Exact dimer ground states of a spin-1 chain with one dimer and a lone spin per cell

Each cell n ∈ ℤ has spins aₙ, bₙ and cₙ of length 1 (ħ = 1), in that order. With Tₙ = aₙ + bₙ,

H = D + λV, D = Σₙ 0.5 Tₙ², V = Σₙ [cₙ·Tₙ₊₁ + 2 aₙ₊₁·Tₙ].

Singlets on these dimers have energy 0. Bracket the range −λ₋ ≤ λ ≤ λ₊ in which no state is lower.

Bounds are rounded outwards (lower ones down, upper ones up), but values after ≈ are rounded to the nearest. Percentages come from the printed bounds.

If C is a spin, or a sum of spins, outside a dimer of total spin T, and has length at most ℓ, then −r T²/2 ≤ C·T ≤ ℓ T²/2, with r = 1 for ℓ = ½ and ℓ + 1 otherwise, the triplet being the worst case. H ≥ 0 as long as each dimer's term in D pays for its terms in λV.

For λ > 0, the terms of V, grouped by dimer, obey (cₙ₋₁ + aₙ₊₁)·Tₙ + aₙ₊₁·Tₙ ≥ −(3 + 2) Tₙ²/2, so λ₊ ≥ 1/5. H is also the sum of the translates of

0.5 T₂² + λ[c₁·T₂ + 2 a₃·T₂],

which on c₁…a₃ first turns negative at |λ| = 0.2152 for total spin 0, 0.2152 for 1, 0.2152 for 2 and 0.5774 for 3 (and no sooner for any other), so λ₊ ≥ 0.215.

Any state with ⟨λV⟩ < 0 wins once |λ| > ⟨D⟩/|⟨V⟩|. Trial states that gained little or nothing are left out. As a product state that repeats every two cells, couple c₁ + a₃ (spin 2) with b₂ to total spin 1, pointing up, so that, for example, ⟨c₁·b₂⟩ = −3/2, ⟨cᶻ₁⟩ = 3/4 and ⟨bᶻ₂⟩ = −1/2; likewise c₂ + a₄ with b₃, pointing down. Per cell this has ⟨D⟩ = 19/8 and ⟨V⟩ = −99/16, so λ₊ ≤ 38/99 ≈ 0.3838. The best state of a finite run, with singlets and unpolarized lone spins elsewhere, gives λ₊ ≤ 0.2998 on c₁…b₃ (total spin 1). Matrix-product states of bond dimension χ give λ₊ ≤ 0.8593/2.9500 ≤ 0.2913 (χ = 4), 0.8033/2.9591 ≤ 0.2715 (χ = 8), 0.7470/2.8106 ≤ 0.2658 (χ = 16) and 0.7625/2.8856 ≤ 0.2643 (χ = 32). Sharing each term among its copies in a cluster, equally or optimally, gives these lower bounds on λ₊:

best cluster tried of each length | equal shares | optimized | short of 0.2643 by | time
c₁…a₃ | 0.215 | 0.215 | 19% | 0.03 s
c₁…b₃ | 0.1909 | 0.219 | 17% | 0.07 s
a₁…a₃ | 0.166 | 0.243 | 8.1% | 0.2 s
a₁…b₃ | 0.199 | 0.244 | 7.7% | 2 s

So 0.244 ≤ λ₊ ≤ 0.2643. The lower bound comes from the row a₁…b₃, and the upper from the state with χ = 32, by separate certificates that are not printed.

For λ < 0, the terms of −V, grouped by dimer, obey −(cₙ₋₁ + aₙ₊₁)·Tₙ − aₙ₊₁·Tₙ ≥ −(2 + 1) Tₙ²/2, so λ₋ ≥ 1/3. H is also the sum of the translates of

0.33 T₁² + 0.17 T₂² + λ[c₁·T₂ + 2 a₂·T₁],

which on a₁…b₂ first turns negative at |λ| = 0.4067 for total spin 1, 0.3395 for 2, 0.3576 for 3 and 0.4200 for 4 (and no sooner for any other), so λ₋ ≥ 0.339.

As a product state that repeats every cell, point a₁, b₁, c₁ up. Per cell this has ⟨D⟩ = 3 and ⟨V⟩ = 6, so λ₋ ≤ 1/2. Finite runs give λ₋ ≤ 0.4306 on c₁…b₃ (total spin 3). Matrix-product states give λ₋ ≤ 1.3363/3.3034 ≤ 0.4046 (χ = 4), 0.8217/2.2123 ≤ 0.3715 (χ = 8), 0.7159/1.9487 ≤ 0.3674 (χ = 16) and 0.7057/1.9235 ≤ 0.3669 (χ = 32). Clusters give these lower bounds on λ₋:

best cluster tried of each length | equal shares | optimized | short of 0.3669 by | time
a₁…b₂ | 0.303 | 0.339 | 7.6% | 0.03 s
c₁…b₃ | 0.268 | 0.341 | 7.1% | 0.06 s
a₁…a₃ | 0.2499 | 0.342 | 6.8% | 0.2 s
a₁…b₃ | 0.287 | 0.349 | 4.9% | 2 s

So 0.349 ≤ λ₋ ≤ 0.3669. The lower bound comes from the row a₁…b₃, and the upper from the state with χ = 32, by separate certificates that are not printed.